Effective mass along ∇x from the ground state's density, in a tetragonal lattice with space group P4/m

In the infinite continuum, H = −∇² + (∇²√ρ)/√ρ has ground state √ρ, where

ρ = 1 + 0.3 C₁ − 0.1 C₂
C₁ = cos x cos z + cos y cos z
C₂ = cos(2x + y) + cos(x − 2y)

The coordinates are the phases of the reciprocal basis vectors, in which ∇² = ∂x² + ∂y² + 1.5∂z². For small k along ∇x the lowest band is φ|k|². Bound φ = m/m*, which is also a mean-field condensate's superfluid fraction at this density.

Bounds are rounded outwards (lower ones down, upper ones up). Percentages come from the printed numbers.

For periodic u, the state √ρ exp(iκ(x + u)) has energy κ²J, where J = ⟨ρ|∇(x + u)|²⟩ is a mean over the cell. The best u is exact to order κ², so φ = min J. Term by term, 0.2 ≤ ρ ≤ 1.8, so φ ≥ 0.2. By Cauchy–Schwarz, any conserved current also gives a lower bound. A uniform one gives φ ≥ 1/⟨1/ρ⟩ ≥ 0.93, and straight streamlines (Leggett) the mean of each line's harmonic mean, φ ≥ 0.96. At fixed x, ρ averages to 1, so no u(x) improves on φ ≤ 1.

Any u has a residual r = ∇·ρ∇(x + u), and correcting it would lower J by exactly ⟨r (−∇·ρ∇)⁻¹ r⟩. Replacing ρ there by its extremes puts the minimum between J − R/0.2 and J − R/1.8, where R = ⟨r (−∇²)⁻¹ r⟩. These 21 waves are needed, with −∇²f = tf:

wave | t | mean square
f₁ = sin x cos z | 2.5 | 1/4
f₂ = sin(2x + y) | 5 | 1/2
f₃ = sin(x − 2y) | 5 | 1/2
f₄ = sin(x + y) | 2 | 1/2
f₅ = sin(x − y) | 2 | 1/2
f₆ = sin(x + y) cos z | 3.5 | 1/4
f₇ = sin(x − y) cos z | 3.5 | 1/4
f₈ = sin 2x | 4 | 1/2
f₉ = sin 2x cos z | 5.5 | 1/4
f₁₀ = sin 2y cos z | 5.5 | 1/4
f₁₁ = sin(x + y) cos 2z | 8 | 1/4
f₁₂ = sin(x − y) cos 2z | 8 | 1/4
f₁₃ = sin(2x + 2y) cos z | 9.5 | 1/4
f₁₄ = sin(2x − 2y) cos z | 9.5 | 1/4
f₁₅ = sin(3x − y) | 10 | 1/2
f₁₆ = sin 2x cos 2z | 10 | 1/4
f₁₇ = sin(x + 3y) | 10 | 1/2
f₁₈ = sin(3x + y) cos z | 11.5 | 1/4
f₁₉ = sin(x − 3y) cos z | 11.5 | 1/4
f₂₀ = sin(4x + 2y) | 20 | 1/2
f₂₁ = sin(2x − 4y) | 20 | 1/2

∇x·∇C₁ = −f₁ and ∇x·∇C₂ = −2 f₂ − f₃. So u = 0 has r = −0.3 f₁ + 0.2 f₂ + 0.1 f₃ and R = 0.3²×(1/4)/2.5 + 0.2²×(1/2)/5 + 0.1²×(1/2)/5 ≈ 0.01400, giving 0.930 ≤ φ ≤ 0.993, which gains nothing from below. Next vary u in f₁, f₂ and f₃.

−∇·(C₁∇f₁) = (1/4) f₄ + (1/4) f₅ + (1/2) f₈ + f₁₁ + f₁₂ + (5/4) f₁₆
−∇·(C₂∇f₁) = −(1/4) f₆ + (3/4) f₁₀ + (7/4) f₁₄ + (9/4) f₁₈
−∇·(C₁∇f₂) = (3/2) f₆ + 2 f₉ + 3 f₁₃ + (7/2) f₁₈
−∇·(C₂∇f₂) = (5/2) f₁₅ + (5/2) f₁₇ + 5 f₂₀
−∇·(C₁∇f₃) = (3/2) f₇ − 2 f₁₀ + 3 f₁₄ + (7/2) f₁₉
−∇·(C₂∇f₃) = (5/2) f₁₅ − (5/2) f₁₇ + 5 f₂₁

With coefficients c₁, c₂ and c₃, J = 1 + 0.15 c₁ − 0.2 c₂ − 0.1 c₃ + 0.625 c₁² + 2.5 c₂² + 2.5 c₃². Near its minimum, u = −0.12 f₁ + 0.04 f₂ + 0.02 f₃ has J ≈ 0.98600 and
r = 0.009 f₄ + 0.009 f₅ − 0.015 f₆ − 0.009 f₇ + 0.018 f₈ − 0.024 f₉ + 0.003 f₁₀ + 0.036 f₁₁ + 0.036 f₁₂ − 0.036 f₁₃ − 0.039 f₁₄ + 0.015 f₁₅ + 0.045 f₁₆ + 0.005 f₁₇ − 0.069 f₁₈ − 0.021 f₁₉ + 0.02 f₂₀ + 0.01 f₂₁.
Then R ≈ 0.000473 (its largest parts being 22% from f₁₈, 11% from f₁₆ and 8.6% from f₈), so 0.9836 ≤ φ ≤ 0.9858. The best u has the symmetry of ∇x·∇ρ, and all such waves up to a cutoff give:

symmetrized waves in u | J ≤ | φ ≥ | φ ≤ | width/(1 − φ) | time
14 with t ≤ 5 | 0.9859 | 0.9839 | 0.9857 | 12% | 1 ms
36 with t ≤ 10 | 0.98563 | 0.98486 | 0.98555 | 4.7% | 3 ms
86 with t ≤ 18.5 | 0.98548 | 0.98535 | 0.98546 | 0.76% | 2 ms
192 with t ≤ 33.5 | 0.9854436 | 0.9854390 | 0.9854431 | 0.028% | 6 ms
426 with t ≤ 58 | 0.98544221 | 0.98544191 | 0.98544218 | 0.0019% | 79 ms

So 1.01477288 ≤ m*/m ≤ 1.01477316. Second order in ρ − 1 gives 1 − 0.01400, which is provably too high, by about 3.8% of 1 − φ. Along ∇z, φ lies in [0.9717, 0.9718], so that direction is heavier.

Changing the modulation gives:

ρ | second order | certified φ
1 + 0.15 C₁ − 0.05 C₂ | 0.9965 | [0.9964, 0.9965]
1 − 0.1 C₂ | 0.9950 | [0.9949, 0.9950]
1 + 0.3 C₁ | 0.9910 | [0.9907, 0.9908]